Casimir inequalities for the spin-½ Heisenberg strip of corner-sharing triangles with pendant spins

Each cell n ∈ ℤ has spins aₙ, bₙ and cₙ of length ½ (ħ = 1), and

H = Σₙ [2 (aₙ·bₙ + bₙ·aₙ₊₁) + 3 aₙ·aₙ₊₁ + bₙ·cₙ].

Bound the ground-state energy per cell, e, in exact rationals by adding angular momenta.

Bounds and percentage ranges are rounded outwards (lower ends down, upper ends up), but a fraction's decimal after ≈ is rounded to the nearest. The gap and percentages come from the printed bounds.

Averaged over n, let x = ⟨aₙ·bₙ + bₙ·aₙ₊₁⟩/2, y = ⟨aₙ·aₙ₊₁⟩ and z = ⟨bₙ·cₙ⟩, so that e = 4x + 3y + z. A block here is two groups of spins, with one coupling inside each and one between them. The pairs in a group of total length A add up to [A(A + 1) − Σs(s + 1)]/2, and groups of lengths A ≥ B have a scalar product in [−B(A + 1), AB]. A block's lowest level, averaged over its images under the lattice's symmetries, is a linear inequality on the means, and a linear program combines these.

Single bonds give x ≥ −3/4, y ≥ −3/4 and z ≥ −3/4, so e ≥ −3 − 9/4 − 3/4 = −6.

Blocks of three spins:
- (a₁ + b₁ + a₂)² ≥ 3/4 (spin ½ or more) puts its three pairs' sum at or above (3/4 − 3×3/4)/2, so 2x + y ≥ −3/4 (the last optimum had −9/4).
- a₂·(a₁ + a₃) ≥ −½×(1 + 1), so y ≥ −1/2 (was −3/4).
Then e = 2(2x + y) + y + z ≥ −3/2 − 1/2 − 3/4 = −11/4 = −2.75. An optimal point is x = −1/8, y = −1/2, z = −3/4. Such blocks of four, five or six gain nothing in x, y and z alone.

Bring in the uncoupled p = ⟨aₙ·cₙ + cₙ·aₙ₊₁⟩/2, which must cancel in the end:
- With a₁ + c₁ + a₂ of length ½ or 3/2, 3 b₁·(a₁ + c₁ + a₂) + a₁·c₁ + a₁·a₂ + c₁·a₂ is at least −9/4 − 3/4 = −3 or −15/4 + 3/4 = −3, so 6x + y + 3z + 2p ≥ −3.
- With a₁ + a₂ of length 0 or 1, −2 c₁·(a₁ + a₂) + a₁·a₂ is at least 0 − 3/4 = −3/4 or −1 + 1/4 = −3/4, so y − 4p ≥ −3/4.
Then e = (2x + y) + (1/3)(6x + y + 3z + 2p) + (3/2)y + (1/6)(y − 4p) ≥ −3/4 − 1 − 3/4 − 1/8 = −21/8 = −2.625. An optimal point is x = −1/8, y = −1/2, z = −5/8, p = 1/16.

Bring in the uncoupled q = ⟨aₙ·bₙ₊₁ + bₙ·aₙ₊₂⟩/2 and r = ⟨aₙ·aₙ₊₂⟩, which must cancel in the end:
- With a₁ + b₁ + a₃ of length ½ or 3/2, 3 a₂·(a₁ + b₁ + a₃) + a₁·b₁ + a₁·a₃ + b₁·a₃ is at least −9/4 − 3/4 = −3 or −15/4 + 3/4 = −3, so 4x + 6y + q + r ≥ −3.
- With a₁ + b₁ of length 0 or 1, −2 a₃·(a₁ + b₁) + a₁·b₁ is at least 0 − 3/4 = −3/4 or −1 + 1/4 = −3/4, so x − 2q − 2r ≥ −3/4.
Then e = (1/10)(2x + y) + (1/3)(6x + y + 3z + 2p) + (2/5)(4x + 6y + q + r) + (1/5)(x − 2q − 2r) + (1/6)(y − 4p) ≥ −3/40 − 1 − 6/5 − 3/20 − 1/8 = −51/20 = −2.55. An optimal point is x = −3/20, y = −9/20, z = −3/5, p = 3/40, q = 3/40, r = 9/40.

All two-group blocks of up to six among seven consecutive spins (ordered a₁, b₁, c₁, a₂, …), with 13 unknowns, give e ≥ −511/202 ≈ −2.5297 from 6 inequalities, a separate certificate that is not printed. The uncoupled p, q and r were picked with hindsight, by trying subsets of the means in this program's certificate.

From above, take products of blocks in which two groups at full length are coupled to their least total spin. The projection theorem gives the moments, and a bond between blocks has their product. Periods of 1, 2 and 3 cells were searched.
- Single spins, repeated every two cells: point a₁, c₁, b₂ up and b₁, a₂, c₂ down. Then x = (−2×1/4 + 2×1/4)/4 = 0, y = −1/4 and z = −1/4, so e ≤ −1.
- Pairs, repeated every two cells: couple a₁ with a₂ to a singlet, so that ⟨a₁·a₂⟩ = −3/4; likewise b₁ with c₁; likewise b₂ with c₂. Then x = 0, y = (−3/4 + 0)/2 = −3/8 and z = −3/4, so e ≤ −15/8 = −1.875.
- Up to five spins: nothing lower was found.

Numerically, locally translation-invariant density matrices on 11 spins certify e ≥ −2.343 (0.7 s for the best cluster tried), and a matrix-product state of bond dimension 32 certifies e ≤ −2.240 (1 s). The gap between the rational bounds −511/202 (from all two-group blocks) and −15/8 is 0.655, about 29% of |e| ≈ 2.240. By the numerical bounds, the rational lower bound's own error is 28 to 45% of that gap.

The matrix-product state has x = −0.0923, y = −0.3912, z = −0.6977, p = 0.0678, q = 0.0411 and r = 0.1392 (uncertified). Its excess over −51/20, which includes its own error, is the sum of each inequality's slack times its multiplier:

inequality | slack | multiplier | product
2x + y ≥ −3/4 | 0.1742 | 1/10 | 0.0174
6x + y + 3z + 2p ≥ −3 | 0.0975 | 1/3 | 0.0325
4x + 6y + q + r ≥ −3 | 0.4639 | 2/5 | 0.1856
x − 2q − 2r ≥ −3/4 | 0.2971 | 1/5 | 0.0594
y − 4p ≥ −3/4 | 0.0876 | 1/6 | 0.0146

These products, from the rounded means, add up to 0.3095.